The best order of 4 unequal ions in a linear harmonic trap

4 classical particles move on the x axis: 2 of kind A (charge q = 1, trap energy 0.5x²), 1 of kind B (charge q = 2, trap energy x²) and 1 of kind C (charge q = 4, trap energy 2x²). A pair at distance r adds qq′/r. Find the order in the ground state, and enclose its energy E₀.

Bounds, including the cost of other orders, are rounded outwards (lower ones down, upper ones up) after allowing for numerical error, which can move even a round value, and the closest rival's energy is rounded down and its slack up. Percentages come from the printed bounds.

Clusters first. Write each trap energy as kx²/2. The k total 8, so Lagrange's identity bounds the trap energy below by Σ_pairs kk′r²/16, and each pair can be minimized alone.
pair | number | energy | best r | minimum
AA | 1 | (1/16)r² + 1/r | 2 | 0.7500
AB | 2 | (1/8)r² + 2/r | 2 | 1.5000
AC | 2 | (1/4)r² + 4/r | 2 | 3.0000
BC | 1 | (1/2)r² + 8/r | 2 | 6.0000
So E₀ ≥ 15.74. The sum of a triple's three such pair energies has the minimum (certified as below) ABA 4.089 (×1), ACA 7.152 (×1), ACB 11.236 (×2). Each pair lies in 2 triples, and dividing the total by 2 gives E₀ ≥ 16.85.

In a fixed order each pair energy is convex in x′ − x, so it lies above its tangent at trial positions, a constant force qq′/r². The particles then decouple. With G the net force on one from the others, minimizing kx²/2 − Gx gives E ≥ E_trial − Σ (kx − G)²/(2k) for that whole order. Take ABCA at −2.15, −1.01, 0.53, 2.04. For each later particle, a row gives the distance, the pair energy and the force on that particle.
A₁ | 1.14, 1.754386, 1.539 | 2.68, 1.492537, 0.557 | 4.19, 0.238663, 0.057
B₂ | 1.54, 5.194805, 3.373 | 3.05, 0.655738, 0.215
C₃ | 1.51, 2.649007, 1.754
particle | G | kx | slack
A₁ | −2.153 | −2.15 | 4.5×10⁻⁶
B₂ | −2.049 | −2.02 | 0.00021
C₃ | 2.176 | 2.12 | 0.00039
A₄ | 2.026 | 2.04 | 9.8×10⁻⁵
The rows' pair energies sum to 3.485586 + 5.850543 + 2.649007, and the trap adds 5.973950. The minimum for ABCA is therefore in [17.95838, 17.95909].

trial for ABCA | lower | upper | gap/E₀
equal spacing 1.4 from −2.2, matched to the equilibrium | 17.17 | 18.17 | 5.6%
equilibrium rounded to 0.1 | 17.899 | 17.973 | 0.41%
equilibrium rounded to 0.01 | 17.95838 | 17.95909 | 0.0040%
equilibrium rounded to 0.001 | 17.9589319 | 17.9589390 | 4.0×10⁻⁵%
Measured from the final upper bound, the cluster bounds leave 12% and 6.2%.

The closest rival, AACB, taken at −2.19, −1.29, 0.03, 1.67, has the unbalanced forces 0.01, 0.001, 0.013, −0.003, so it can't go below its energy less its slack, 18.0358 − 0.0001 = 18.0357. Certifying all 6 orders (up to reflection) at their equilibria, in interval arithmetic, took under 0.01 s.
rank | order | spacings | E, at least
1 | ABCA | 1.14, 1.55, 1.50 | 17.9589377
2 | AACB | 0.90, 1.32, 1.64 | 18.0358
3 | ACAB | 1.50, 1.27, 1.03 | 18.151
4 | AABC | 0.87, 0.98, 1.52 | 18.473
5 | ABAC | 1.11, 0.96, 1.26 | 18.517
6 | BAAC | 0.99, 0.74, 1.24 | 18.772
The first equilibrium's energy is at most 17.9589378. So 17.9589377 ≤ E₀ ≤ 17.9589378, and the ground state is ABCA. Any inequivalent order costs at least 0.076 more, about 0.42% of E₀.